How much do the electrons of Ir⁸⁺ repel?

The iridium ion Ir⁸⁺ has 69 electrons and a fixed nucleus, with H = Σᵢ(−½∇ᵢ² − 77/rᵢ) + W (continuum, nonrelativistic, atomic units), where W sums 1/rᵢⱼ over 2346 pairs. Bound ⟨W⟩ and ⟨Σ1/rᵢ⟩ in an exact ground state, of energy E.

Bounds are rounded outwards (lower ones down, upper ones up). The gap and percentages come from the printed numbers.

The Hartree–Fock determinant [Xe] 4f¹⁴ 5d ²D gives E ≤ −16790. So for any number t, a lower bound L on H + tW gives, in the ground state, t⟨W⟩ ≥ L − E ≥ L + 16790. Smearing the 69 electrons to Gaussians of width s lowers their repulsion, and their difference from a screening charge (charges q shaped like exp(−r²/a²)) has a positive Coulomb energy. Dropping that square gives Onsager's inequality W ≥ Σᵢu(rᵢ) − D, with u(r) = maxₛ[Σq erf(r/√(a² + s²))/r − 1/(√(2π)s)] and D = ΣΣqq′/√(π(a² + a′²)). That leaves independent electrons, whose lowest levels we add up. At t = 0, (q, a) = (3.7, 0.028), (14.2, 0.1), (30.6, 0.31), (20.1, 0.73) gives D ≤ 6338.92 (the unrounded sum of self-energies near 195, 804, 1205, 221 and cross terms near 571, 410, 115, 1505, 437, 875). At a few radii, with one term for each Gaussian and the smeared electron's self-energy last, adding the terms as rounded:

r | best s | u(r) | screened charge 77 − ru
0.01 | 0.014 | 129 + 158 + 111 + 31 − 28 = 401 | 73.0
0.03 | 0.018 | 98 + 153 + 111 + 31 − 22 = 371 | 65.9
0.1 | 0.038 | 36.9 + 115.6 + 106.9 + 30.8 − 10.5 = 279.7 | 49.0
0.3 | 0.091 | 12.3 + 47.3 + 82.7 + 29.2 − 4.4 = 167.1 | 26.9
1 | 0.32 | 3.70 + 14.20 + 30.55 + 18.57 − 1.25 = 65.77 | 11.2
3 | 1.2 | 1.23 + 4.73 + 10.19 + 6.68 − 0.33 = 22.50 | 9.5

Lower bounds on the filled levels of −½∇² − 77/r + u are 1s² −2577.56, 2s² −436.36, 2p⁶ −420.88, 3s² −106.63, 3p⁶ −99.06, 3d¹⁰ −84.53, 4s² −26.83, 4p⁶ −23.50, 4d¹⁰ −17.29, 4f¹⁴ −8.93, 5s² −8.10, 5p⁶ −6.95, 5d −5.03, so E ≥ −10761.55 − 6338.92 ≥ −17101. That gap, 311 or 1.9% of the upper bound's size, gets divided by t, so t can't be small, while a large t distorts the atom.

The ground state's kinetic energy is |E| (virial theorem), so rescaling it gives the sharper 2|E| − t⟨W⟩ ≤ 2√(|E||L|). As |E| − √(|E||L|) grows with |E| here, 16790 may stand for |E|. The table shows both versions.

t | L | ⟨W⟩, plain | ⟨W⟩, rescaled
−1 | −24784 | ≤ 7994 | ≤ 7219
−0.95 | −24324 | ≤ 7931 | ≤ 7198
−0.7 | −22136 | ≤ 7638 | ≤ 7111
−0.5 | −20529 | ≤ 7478 | ≤ 7103
−0.3 | −19052 | ≤ 7540 | ≤ 7302
−0.2 | −18365 | ≤ 7875 | ≤ 7699
−0.1 | −17714 | ≤ 9240 | ≤ 9117
0.07 | −16696 | ≥ 1342 | ≥ 1344
0.15 | −16261 | ≥ 3526 | ≥ 3554
0.2 | −16011 | ≥ 3895 | ≥ 3941
0.3 | −15556 | ≥ 4113 | ≥ 4191
0.5 | −14807 | ≥ 3966 | ≥ 4090
0.7 | −14186 | ≥ 3720 | ≥ 3876

At t = −0.5, with u and D multiplied by 0.5, (q, a) = (2.8, 0.023), (11.5, 0.079), (32.1, 0.22), (22.4, 0.45) gives 0.5D ≤ 4106.15 (the unrounded sum of self-energies near 68.0, 334, 934, 222 and cross terms near 221, 229, 78.5, 891, 318, 810) and, per electron, the lower bounds 1s² −2740.28, 2s² −562.69, 2p⁶ −553.94, 3s² −197.81, 3p⁶ −192.98, 3d¹⁰ −183.77, 4s² −91.71, 4p⁶ −89.12, 4d¹⁰ −84.21, 4f¹⁴ −77.38, 5s² −52.18, 5p⁶ −50.82, 5d −48.30, so H + tW ≥ −16421.92 − 4106.15 ≥ −20529. Hence ⟨W⟩ ≤ 2(16790 − √(16790 × 20529))/(−0.5) ≤ 7103.

At t = 0.3, with u and D multiplied by 1.3, (q, a) = (4.1, 0.03), (15.2, 0.11), (24.3, 0.35), (16.5, 1.1) gives 1.3D ≤ 6010.36 (the unrounded sum of self-energies near 291, 1089, 875, 128 and cross terms near 802, 416, 90.2, 1477, 333, 510) and, per electron, the lower bounds 1s² −2517.95, 2s² −397.38, 2p⁶ −378.23, 3s² −86.53, 3p⁶ −77.84, 3d¹⁰ −61.20, 4s² −16.62, 4p⁶ −13.26, 4d¹⁰ −7.22, 5s² −1.62, 5p⁶ −0.71, 6s² −0.02, 4f⁵ −0.01, 6p⁶ −0.01, 7s² −0.01, so H + tW ≥ −9544.81 − 6010.36 ≥ −15556. Hence ⟨W⟩ ≥ 2(16790 − √(16790 × 15556))/0.3 ≥ 4191.

So 4191 ≤ ⟨W⟩ ≤ 7103, around the determinant's 6104. The width is 48% of that value and 9.4 times the energy gap, and rescaling removed 13% of the plain interval. The virial theorem also gives 77⟨Σ1/rᵢ⟩ = ⟨W⟩ + 2|E|, so ⟨Σ1/rᵢ⟩ is between (4191 + 33580)/77 ≥ 490 and (7103 + 34202)/77 ≤ 537. The determinant has 2 × 76.5 + 2 × 18.0 + 6 × 18.0 + 2 × 7.0 + 6 × 6.9 + 10 × 6.8 + 2 × 3.0 + 6 × 2.9 + 10 × 2.7 + 14 × 2.4 + 2 × 1.3 + 6 × 1.2 + 1 × 1.0 ≈ 515, subshell by subshell. The ratio of repulsion to nuclear attraction, ⟨W⟩/(⟨W⟩ + 2|E|), lies between 0.109 and 0.175.